Hydrogen in a lens-shaped cavity and an electric field

Hard paraboloids keep an electron to r + z < 2 and r − z < 3, with H = −½∇² − 1/r + z, in atomic units. Enclose E, the lowest level with L_z = 2, in the 3D continuum.

Bounds are rounded outwards (lower ones down, upper ones up), as are the least and greatest ratios before they are added. Gaps come from the printed numbers.

The cavity runs from z = −1.5 to 1, so the free atom gives E ≥ −1/18 − 1.5.

With ξ = r + z, η = r − z and ψ = (x + iy)² f(ξ)g(η), r(H − ε)ψ/ψ = α(ξ) + β(η) − 1, where
  αf = −ξf″ − 3f′ + (0.25ξ² − ½εξ)f,
  βg = −ηg″ − 3g′ + (−0.25η² − ½εη)g.
For positive f and g that vanish at the wall, min α + min β ≥ 1 proves E ≥ ε, and max α + max β ≤ 1 proves E ≤ ε, since (H − ε)ψ/ψ then has one sign (Barta). Put ξ = 2t in f and η = 3t in g, with derivatives in t from now on. When a quotient's numerator and denominator are expanded in t^j(1 − t)^(n − j), it is a weighted mean of the ratios of their coefficients.

At ε = 3.5:
  αf = −½t f″ − 1.5f′ − (3.5t − t²)f, and a finite α needs f″(1) = −3f′(1),
  f = (1 − t)(5 − 2t − 2t² + t³) = 5 − 7t + 3t³ − t⁴,
  α = (10.5 − 7t + 5t³ − 5.5t⁴ + t⁵)/(5 − 2t − 2t² + t³),
  with ratios 10.5/5 ≈ 2.1000, 45.5/23 ≈ 1.9783, 77/40 ≈ 1.9250, 68/33 ≈ 2.0606, 29/13 ≈ 2.2308, 4/2 ≈ 2.0000.
  12βg = −4t g″ − 12g′ − (63t + 27t²)g, and a finite β needs g″(1) = −3g′(1),
  g = (1 − t)(3 + 5t + t² − 5t³ − 2t⁴ + 2t⁵) = 3 + 2t − 4t² − 6t³ + 3t⁴ + 4t⁵ − 2t⁶,
  β = (−24 − 85t + 68t² − 22t³ − 96t⁴ + 261t⁵ − 72t⁶ − 54t⁷)/[12(3 + 5t + t² − 5t³ − 2t⁴ + 2t⁵)],
  with ratios −24/36 ≈ −0.6667, −253/312 ≈ −0.8109, −946/1128 ≈ −0.8387, −1797/2160 ≈ −0.8319, −2044/2316 ≈ −0.8826, −1258/1368 ≈ −0.9196, −264/408 ≈ −0.6471, −24/48 ≈ −0.5000.
Since 1.925 − 0.920 > 1, E ≥ 3.5.

At ε = 4:
  αf = −½t f″ − 1.5f′ − (4t − t²)f,
  f = (1 − t)(5 − t − 4t² + 2t³) = 5 − 6t − 3t² + 6t³ − 2t⁴,
  α = (9 + t − 15t² + 15t³ − 12t⁴ + 2t⁵)/(5 − t − 4t² + 2t³),
  with ratios 9/5 ≈ 1.800, 46/24 ≈ 1.917, 79/42 ≈ 1.881, 66/34 ≈ 1.941, 22/13 ≈ 1.692, 0/2 ≈ 0.000.
  6βg = −2t g″ − 6g′ − (36t + 13.5t²)g,
  g = (1 − t)(4 + 8t + 6t² − 19t³ + 7t⁴) = 4 + 4t − 2t² − 25t³ + 26t⁴ − 7t⁵,
  β = (−24 − 136t + 416t² − 814t³ + 603t⁴ + 4.5t⁵ − 94.5t⁶)/[6(4 + 8t + 6t² − 19t³ + 7t⁴)],
  with ratios −24/24 ≈ −1.000, −280/192 ≈ −1.458, −624/636 ≈ −0.981, −990/990 ≈ −1.000, −1063/756 ≈ −1.406, −391.5/270 ≈ −1.450, −45/36 ≈ −1.250.
Since 1.95 − 0.98 < 1, E ≤ 4.

Polynomials fitted to flatten α and β do better, and are checked exactly. Numerical solutions guide the fits and each ε. The ranges are taken at ε ≈ E, and gaps are relative to the rise 3.72 above the free level. Degree 2 gave no enclosure.
degree | range of α | range of β | lower | upper | relative gap | seconds
3 | 0.86 | 0.83 | 3.2 | 5.3 | 0.56 | 0.2
4 | 0.13 | 0.72 | 3.32 | 4.11 | 0.21 | 0.2
6 | 0.0031 | 0.028 | 3.653 | 3.680 | 0.0073 | 0.1
8 | 3.1e-5 | 2.4e-4 | 3.66635 | 3.66658 | 6.2e-5 | 0.2
11 | 1.7e-8 | 1.6e-6 | 3.6664609 | 3.6664624 | 4.0e-7 | 0.2
15 | 7.7e-14 | 1.1e-10 | 3.666461616997 | 3.666461617094 | 2.6e-11 | 0.2
α and β approach the separation constants 1.953 and −0.953 (uncertified).

Varying the coefficient of z:
coefficient of z | lower | upper
−1 | 4.329012 | 4.329013
0 | 4.020092 | 4.020093
1 | 3.666461 | 3.666462
2 | 3.270187 | 3.270188
E is concave in that coefficient, so at 1 the chords give −0.397 ≤ ⟨z⟩ ≤ −0.353.